A one-dimensional complex A₃BC with contact forces

The real line holds three bosons A of mass 5 and charge −1, one particle B of mass 1 and charge −1 and one particle C of mass 5 and charge 2. H = Σpᵢ²/2mᵢ + Σgᵢⱼδ(xᵢ − xⱼ) over ten pairs (ħ = 1), with the charges' products g(AA) = 1, g(AB) = 1, g(AC) = −2 and g(BC) = −2. Is A₃BC stable, and where is the bottom E of its spectrum?

Decimal bounds are rounded outwards (lower ones down, upper ones up). Percentages come from the printed bounds.

A pair of reduced mass μ has the cusp exp(−κ|x|), with κ = −μg: κ(AA) = −1 × 5/2 = −5/2, κ(AB) = −1 × 5/6 = −5/6, κ(AC) = 2 × 5/2 = 5 and κ(BC) = 2 × 5/6 = 5/3. So AC is bound at −½ × 5 × 2 = −5 and BC is bound at −½ × 5/3 × 2 = −5/3.

Hall–Post: the internal kinetic energy is the sum of the pairs' relative ones with weights (mᵢ + mⱼ)/21, and each weight divides that pair's energy. Dropping the AA and AB repulsion leaves E ≥ −3 × 5/(10/21) − (5/3)/(2/7) = −112/3 ≥ −37.3334.

Barta: E is at least the least Hψ/ψ of any positive ψ. The product ψ of the ten cusps cancels every δ, and decays in each gap at the rate a = Σκ of the pairs spanning it. With vᵢ = −∂ᵢ ln ψ/mᵢ, the ten orderings up to reflection have
ordering | a | v | Hψ/ψ = −Σ½mv²
AAABC | −5/6, 10/3, 25/2, 50/3 | 1/6, −5/6, −11/6, −25/6, 10/3 | −140/3
AAACB | −5/6, 10/3, 25/2, −5/6 | 1/6, −5/6, −11/6, 8/3, −5/6 | −85/3
AABAC | −5/6, 10/3, 35/6, 50/3 | 1/6, −5/6, −5/2, −13/6, 10/3 | −400/9
AABCA | −5/6, 10/3, 35/6, −5/6 | 1/6, −5/6, −5/2, 4/3, −1/6 | −85/9
AACAB | −5/6, 10/3, 0, −5/6 | 1/6, −5/6, 2/3, 1/6, −5/6 | −10/3
AACBA | −5/6, 10/3, 0, −5/6 | 1/6, −5/6, 2/3, 5/6, −1/6 | −10/3
ABAAC | −5/6, 0, 35/6, 50/3 | 1/6, −5/6, −7/6, −13/6, 10/3 | −130/3
ABACA | −5/6, 0, 35/6, −5/6 | 1/6, −5/6, −7/6, 4/3, −1/6 | −25/3
ACAAB | −5/6, 35/6, 0, −5/6 | 1/6, −4/3, 7/6, 1/6, −5/6 | −25/3
BAAAC | −5/6, 0, 35/6, 50/3 | 5/6, −1/6, −7/6, −13/6, 10/3 | −130/3
The least value, in AAABC, proves E ≥ −140/3 ≥ −46.6667. The rate between A and A₂BC is −5/6, so ψ is not normalizable and is no trial state.

The v need not be a gradient. Squaring ∂ᵢ + mᵢvᵢ proves E ≥ −max Σ½mv² whenever the separation speeds of two neighbours, before and after their exchange, add up to at least −2g: −2 for AA, −2 for AB, 4 for AC and 4 for BC. The optimum rounds to this, with v reversed and negated in mirror images.
ordering | v | Σ½mv²
AAABC | 0, 0, −0.13, −4.37, 1.01 | 12.14095
AAACB | 0, −0.37, −1.37, 1.68, 0.3 | 12.1355
AABAC | 0, −0.19, −3, −0.76, 1.56 | 12.11825
AABCA | 0, −0.68, −3.22, −0.17, 1.51 | 12.1127
AACAB | −0.49, −1.49, 0.51, 1.46, 0.04 | 12.13055
AACBA | −0.54, −1.54, 0.7, 1.65, 1.07 | 12.1065
ABAAC | 0, −1.07, −0.26, −1.26, 1.72 | 12.10645
ABACA | −0.3, −1.83, −1.29, 0.47, 1.49 | 12.1622
ACAAB | −1.46, −0.51, 1.49, 0.49, 0.02 | 12.12995
BAAAC | 0, 0, −0.35, −1.35, 1.7 | 12.0875
In ACAAB, for instance, AC has 0.95 + 3.05 = 4 with CAAAB, CA has 2 + 2 = 4 with AACAB, AA has 2 × (−1) = −2 and AB has −0.47 − 1.53 = −2 with ACABA. Hence E ≥ −12.1622.

For an upper bound, let the rate in a gap depend freely on the two groups that it separates: a = 3.2 for A–A₂BC, 0.01 for B–A₃C, 11.9 for C–A₃B, 7.5 for A₂–ABC, 3.3 for AB–A₂C, 7.6 for AC–A₂B and 11.8 for BC–A₃.
ordering | probability, rounded to sum to 1 | v | Σ½mv² | contacts Σga
AAABC | 0.0001 | −0.64, −0.86, −0.86, −0.1, 2.38 | 18.89 | 3.2 + 7.5 + 11.8 − 23.8 = −1.3
AAACB | 0.1101 | −0.64, −0.86, −0.86, 2.358, 0.01 | 18.62 | 3.2 + 7.5 − 23.6 − 0.02 = −12.92
AABAC | 0.0002 | −0.64, −0.86, −0.1, −0.86, 2.38 | 18.89 | 3.2 + 7.5 + 7.6 − 23.8 = −5.5
AABCA | 0.0005 | −0.64, −0.86, −0.1, 0.88, 0.64 | 5.838 | 3.2 + 7.5 − 15.2 − 6.4 = −10.9
AACAB | 0.3936 | −0.64, −0.86, 0.84, 0.658, 0.01 | 5.719 | 3.2 − 15 − 6.6 + 0.01 = −18.39
AACBA | 0.0012 | −0.64, −0.86, 0.84, 0.1, 0.64 | 5.666 | 3.2 − 15 − 6.6 + 3.2 = −15.2
ABAAC | 0.0003 | −0.64, −0.1, −0.86, −0.86, 2.38 | 18.89 | 3.2 + 3.3 + 7.6 − 23.8 = −9.7
ABACA | 0.0012 | −0.64, −0.1, −0.86, 0.88, 0.64 | 5.838 | 3.2 + 3.3 − 15.2 − 6.4 = −15.1
ACAAB | 0.3884 | −0.64, −0.88, 0.86, 0.658, 0.01 | 5.891 | −6.4 − 15.2 + 3.3 + 0.01 = −18.29
BAAAC | 0.1044 | −0.01, −0.658, −0.86, −0.86, 2.38 | 18.94 | 0.01 + 3.3 + 7.6 − 23.8 = −12.89
The unrounded entries give E ≤ −8.5616, and sums of 3, 8 and 24 such functions, with identical particles told apart and then symmetrized, give −9.0812, −9.3668 and −9.4342 (4.2 s).

Against E ≤ −9.4342, relative gaps are 296% for Hall–Post, 395% for Barta and 28% for the unrounded v, whose bound is −12.1218 (30 ms). Dropping the AA repulsion lowers that to −16.876. Dropping the AB repulsion lowers that to −13.675.

The same bound on the fragments gives thresholds of at least −12.1102 for B + A₃C, at least −9.2292 for A + A₂BC, at least −9.0093 for AB + A₂C, at least −5.7913 for A₂ + ABC, −5 for AC + A₂B, −5/3 for BC + A₃ and 0 for C + A₃B. The upper bound is not below the value for B + A₃C, so stability is left open.